Is there a bond in the 3dδg state of He₂³⁺?

An electron in ℝ³ has H = −½Δ − 2/r_A − 2/r_B in atomic units, with A and B fixed R apart. In ξ = (r_A+r_B)/R and η = (r_B−r_A)/R, the level that becomes 3d in the united atom, 3dδg, has axial angular momentum m = 2, no node in ξ and no node in η. With its energy E(R), does W = E + 4/R have a well, or dip under its limit at infinite R?

Bounds are rounded outwards (lower ones down, upper ones up), with R²E rounded down, distances after "good to" up and chords' coefficients to the nearest. The percentage and the limit on t come from the printed numbers, and are rounded down.

At large R, 3dδg becomes the symmetric pair of n = 3 parabolic states with n₁ = 0, n₂ = 0, at −2/9. There W ≈ −2/9 + 2/R + 18/R³ (uncertified), which repels at long range through the charges 2 and 1 of the fragments.

With E = −2p²/R², 2r_Ar_B(H−E) is the sum of X = −∂(ξ²−1)∂ + 4/(ξ²−1) + p²(ξ²−1) − 4Rξ on ξ > 1 and Y = −∂(1−η²)∂ + 4/(1−η²) + p²(1−η²) on |η| < 1. X's lowest eigenvalue α and Y's lowest β grow with p and cancel at the level, so 3dδg lies above a trial energy exactly when α + β > 0 there. On Laguerre and Legendre series, X and Y are diagonal plus a sum of squares. Dropping the squares beyond a cut gives exact floors under α and β, and zeroing the coefficients beyond it gives ceilings. At R = 91.4, cuts at N Laguerre and L Legendre terms of the right parity give:
N | L | W ≥ | W ≤ | above −2/9?
2 | 5 | −0.4748 | −0.1680 | undecided
2 | 6 | −0.3577 | −0.1859 | undecided
2 | 7 | −0.2590 | −0.1953 | undecided
2 | 8 | −0.2112 | −0.1990 | yes
2 | 9 | −0.2019 | −0.2000 | yes
2 | 10 | −0.2006 | −0.2002 | yes

By the virial theorem the product RE falls as R grows, with slope −⟨−½Δ⟩. So a floor under E at R keeps W ≥ −2/9 inwards as far as (RE + 4)/(−2/9). From R = 100:
E(100) ≥ −0.243, so RW ≥ 100×(−0.243) + 4 = −20.3, good to 91.4.
E(91.4) ≥ −0.245, so RW ≥ 91.4×(−0.245) + 4 = −18.393, good to 82.8.
E(82.8) ≥ −0.247, so RW ≥ 82.8×(−0.247) + 4 = −16.4516, good to 74.1.
E(74.1) ≥ −0.25, so RW ≥ 74.1×(−0.25) + 4 = −14.525, good to 65.4.
E(65.4) ≥ −0.253, so RW ≥ 65.4×(−0.253) + 4 = −12.5462, good to 56.5.
E(56.5) ≥ −0.258, so RW ≥ 56.5×(−0.258) + 4 = −10.577, good to 47.6.
E(47.6) ≥ −0.265, so RW ≥ 47.6×(−0.265) + 4 = −8.614, good to 38.8.
E(38.8) ≥ −0.274, so RW ≥ 38.8×(−0.274) + 4 = −6.6312, good to 29.9.
E(29.9) ≥ −0.289, so RW ≥ 29.9×(−0.289) + 4 = −4.6411, good to 20.9.
E(20.9) ≥ −0.317, so RW ≥ 20.9×(−0.317) + 4 = −2.6253, good to 11.9.
E(11.9) ≥ −0.394, so RW ≥ 11.9×(−0.394) + 4 = −0.6886, good to 3.1.
E(3.1) ≥ −0.699, so RW ≥ 3.1×(−0.699) + 4 = 1.8331, which isn't negative.
These 12 steps (70 ms) prove W ≥ −2/9 for all R ≤ 100. They exclude neither a well above −2/9 nor one beyond 100. The 2/R alone would allow steps of 2/(2/9) ≈ 9; the first is 8.6, and the shortest but the last 8.6.

As the lowest level of its symmetry, 3dδg also has a concave R²E, since in lengths scaled by R it is the minimum of expectation values that are linear in R. So its chords are floors, and 5 of them (with coefficients shown rounded) do the same work:
0 to 5: R²E from 0 to −14.76, so W ≥ 1.048/R ≥ 0.20960
5 to 10: R²E from −14.76 to −42.76, so W ≥ 13.24/R² − 1.6/R ≥ −0.02760
10 to 20: R²E from −42.76 to −128.48, so W ≥ 42.96/R² − 4.572/R ≥ −0.12165
20 to 50: R²E from −128.48 to −655.27, so W ≥ 222.713/R² − 13.5597/R ≥ −0.20640
50 to 100: R²E from −655.27 to −2422.06, so W ≥ 1111.52/R² − 31.3358/R ≥ −0.22086

At R = 91.4, E ≤ −0.24408 lies at least 0.0218 under −2/9, which is at least 49.8% of the repulsion 4/91.4. Multiplying both charges by t and dividing R by t multiplies E by t² and the repulsion by t³, so 3dδg would dip under its limit for t < 0.498.